O(3) quantum rotors on the sodalite net

Each site of the infinite sodalite net (the corners and edges of space-filling truncated octahedra) has a unit vector n with 3 components, whose squared angular momentum L² has levels l(l + 1). A site has 4 neighbours.
H = ½ Σ L_i² − 3 Σ_⟨ij⟩ n_i·n_j.
Bound the ground-state energy per site, e.

Bounds are rounded outwards (lower ones down, upper ones up). Gaps come from the printed bounds.

Write the coupling as −6n·γn, where the matrix γ has 1/4 on bonds. Then −1 ≤ γ ≤ 1, and dropping L² gives e ≥ −6. Next give each bond the share |γ_ij| of its ends' kinetic energy. Its ground state is rotation invariant, and there it is |γ_ij| times the pendulum L² − 12 cos θ, with cos θ = n_i·n_j, which is tridiagonal on the zonal harmonics C_l, since cos θ C_l = ((l + 1)C_(l+1) + l C_(l−1))/(2l + 1). Its off-diagonal entries are negative, so putting any positive numbers in place of the C_l bounds it by the least ratio of a row's value to its C_l. Successive ratios C_l/C_(l−1) = 0.635, 0.415, 0.282, 0.202, 0.176, 1, 1, … give at least −7.624. The shares add up to ½ per site, so e ≥ −3.812.

Completing a square gives L_i² ≥ div F_i − F_i² for any tangent field F_i. For a matrix B = b(γ), let F_i be the part of (Bn)_i tangent to the sphere, and s = n_i·(Bn)_i. Then L_i² ≥ 2(B_ii − s) + s² − (Bn)_i², and s² − 2s ≥ −1. What is left of H is a quadratic form in unit vectors, which its extreme eigenvalue bounds, so
e ≥ tr b − 1/2 − ½ max(b² + 12γ),
with the trace taken per site and the maximum over −1 ≤ γ ≤ 1. Closed walks give tr γ² = 4/4² = 1/4, tr γ⁴ = 32/4⁴ and tr γ⁶ = 312/4⁶, while tr γ = tr γ³ = tr γ⁵ = 0.
b = 2.74 − 2.19γ has tr b = 2.74 and b² + 12γ = 7.5076 − 0.0012γ + 4.7961γ² ≤ 12.305, so e ≥ −3.913.
b = 3.43 − 2.08γ − 1.08γ² has tr b = 3.16 and b² + 12γ = 11.7649 − 2.2688γ − 3.0824γ² + 4.4928γ³ + 1.1664γ⁴ ≤ 12.074, so e ≥ −3.377.
b = 3.47 − 1.72γ − 0.92γ² − 0.63γ³ has tr b = 3.24 and b² + 12γ = 12.0409 + 0.0632γ − 3.4264γ² − 1.2074γ³ + 3.0136γ⁴ + 1.1592γ⁵ + 0.3969γ⁶ ≤ 12.042, so e ≥ −3.281.
The spherical model's b = √(12 − 12γ) has tr b ≥ 3.3272 by Gauss quadrature, so e ≥ −3.173, which is the spin-wave energy less 1/2.

From above, independent rotors with |ψ|² = exp(κ cos θ) have ⟨cos θ⟩ = m(κ) = coth κ − 1/κ and energy ¼κm − 6m². At κ = 6.4, m = 0.8438 and e ≤ −2.921. The bound from a Jastrow state, |ψ|² = exp(−0.41 × potential energy), is only −0.950.

The table collects the lower bounds, by the degree of b. Gaps to −2.921 are relative to the best trial state's |e|, 2.921.
method | e ≥ | gap | seconds
single bonds | −3.812 | 31% | –
degree 1 | −3.913 | 34% | 0.003
degree 2 | −3.377 | 16% | 0.003
degree 3 | −3.281 | 12% | 0.005
degree 5 | −3.205 | 9.7% | 0.01
degree 8 | −3.180 | 8.9% | 0.05
square root | −3.173 | 8.6% | 0.05
So −3.173 ≤ e ≤ −2.921. Second-order perturbation theory gives −(2 × 9)/6 ≈ −3.000, which isn't excluded. Spin waves give −6 + 3.327 ≈ −2.67, above a trial state.

With the coupling scaled, and the better lower bound's gap relative to the size of the upper bound:
factor | e ≥ (bonds) | e ≥ (square root) | e ≤ | state | gap
1/8 | −0.169 | −0.074 | −0.041 | Jastrow | 80%
1/4 | −0.548 | −0.337 | −0.181 | product | 86%
1/2 | −1.531 | −1.148 | −0.943 | product | 22%
2 | −8.80 | −7.80 | −7.48 | product | 4.3%
4 | −19.37 | −17.85 | −17.44 | product | 2.4%
16 | −86.50 | −83.20 | −82.52 | product | 0.82%